Certified correlations of a spin-½ Heisenberg strip with four sites, one square and one pendant spin per cell

Each cell n ∈ ℤ has spins aₙ, bₙ, cₙ and dₙ of length ½ (ħ = 1), and

H = Σₙ [aₙ·bₙ + aₙ·cₙ + dₙ·aₙ₊₁ + aₙ·aₙ₊₁ + cₙ·dₙ].

Bound the mean of O = bₙ·cₙ, averaged over n, in every ground state, and then other correlations.

Bounds, including those on probabilities, are rounded outwards (lower ones down, upper ones up). Widths and probabilities come from the printed bounds.

The spectrum of O runs from −0.75 to 0.25. A matrix-product state of bond dimension χ = 48 has energy at most U = −1.8832 per cell. A ground state of H is a trial state for H + tΣₙO, so if that operator's energy is at least L(t), then t⟨O⟩ ≥ L(t) − U.

For t = 1, that operator is the sum of the translates of

K = a₂·b₂ + a₂·c₂ + 0.46 d₁·a₂ + 0.54 d₂·a₃ + a₂·a₃ + c₂·d₂ + b₂·c₂.

The sectors of K begin at −1.956 for total spin 0, −1.999 for 1, −0.842 for 2 and 1.5 for 3. So ⟨O⟩ ≥ (−1.999 + 1.8832)/1 ≥ −0.116.

Averaged over translations, any state's density matrix on the consecutive sites a₁, b₁, c₁, d₁, a₂, b₂, c₂, d₂, a₃, b₃, c₃ (written a₁…c₃) has equal marginals on its first and last seven spins. Minimizing the energy over all such matrices, at round values of t picked with hindsight from the optimization below, gives:

t | L(t) | ⟨O⟩
−5 | −3.092 | ≤ 0.242
−2 | −2.363 | ≤ 0.240
−1 | −2.130 | ≤ 0.247
0.2 | −1.8797 | ≥ 0.017
0.5 | −1.831 | ≥ 0.104
1 | −1.809 | ≥ 0.074

With t optimized for each side, and shown rounded, the interval closes as follows. Each row rests on separate certificates, which are not printed. At infinite t, H drops out, which leaves a bound on O alone, such as an end of its spectrum. Widths are fractions of the operator's spectral range.

best cluster tried of each length, by L(0) | L(0) | best t (lower, upper) | ⟨O⟩ | width | time
a₁…a₂ | −2.202 | 1.09, −∞ | −0.202 to 0.25 | 45% | 0.06 s
d₁…a₃ | −2.056 | 0.969, −∞ | −0.116 to 0.25 | 37% | 0.07 s
a₁…c₂ | −2.032 | 0.82, −∞ | −0.074 to 0.25 | 32% | 0.1 s
a₁…d₂ | −2.032 | 0.8287, −∞ | −0.064 to 0.25 | 31% | 0.1 s
a₁…a₃ | −1.935 | 0.804, −4.5 | 0.095 to 0.246 | 15% | 0.3 s
a₁…b₃ | −1.931 | 0.75, −3.8 | 0.098 to 0.245 | 15% | 0.7 s
a₁…c₃ | −1.917 | 0.68, −2.4 | 0.111 to 0.240 | 13% | 3 s

Without any U, a₁…c₃ allows −0.75 to 0.25; with U = −1.24999 (χ = 1), −0.540 to 0.25; with U = −1.758 (χ = 2), −0.036 to 0.25; with U = −1.847 (χ = 4), 0.064 to 0.249.

The same method bounds other means. The last two columns, from the density matrix that gives L(0) and from the trial state, are uncertified.

operator | spectral range | proved on a₁…c₃ | width | at L(0) | trial state
aₙ·bₙ | 1 | −0.596 to −0.328 | 27% | −0.472 | −0.501
aₙ·cₙ | 1 | −0.393 to −0.166 | 23% | −0.282 | −0.275
aₙ·aₙ₊₁ | 1 | −0.365 to −0.164 | 20% | −0.274 | −0.225
cₙ·dₙ | 1 | −0.689 to −0.498 | 19% | −0.609 | −0.609
bₙ·cₙ | 1 | 0.111 to 0.240 | 13% | 0.193 | 0.190
bₙ·dₙ | 1 | −0.363 to −0.093 | 27% | −0.228 | −0.222
cₙ·aₙ₊₁ | 1 | 0.133 to 0.239 | 11% | 0.199 | 0.191
bₙ·aₙ₊₁ | 1 | 0.149 to 0.249 | 10% | 0.220 | 0.186
dₙ·cₙ₊₁ | 1 | 0.016 to 0.210 | 19% | 0.127 | 0.113

These averages over n have consequences. The spins aₙ and bₙ are entangled for at least some n, as −0.328 < −0.25, the limit for separable states, and form a singlet with mean probability 57.8 to 84.6%. The spins cₙ and dₙ are entangled for at least some n, as −0.498 < −0.25, and form a singlet with mean probability 74.8 to 93.9%.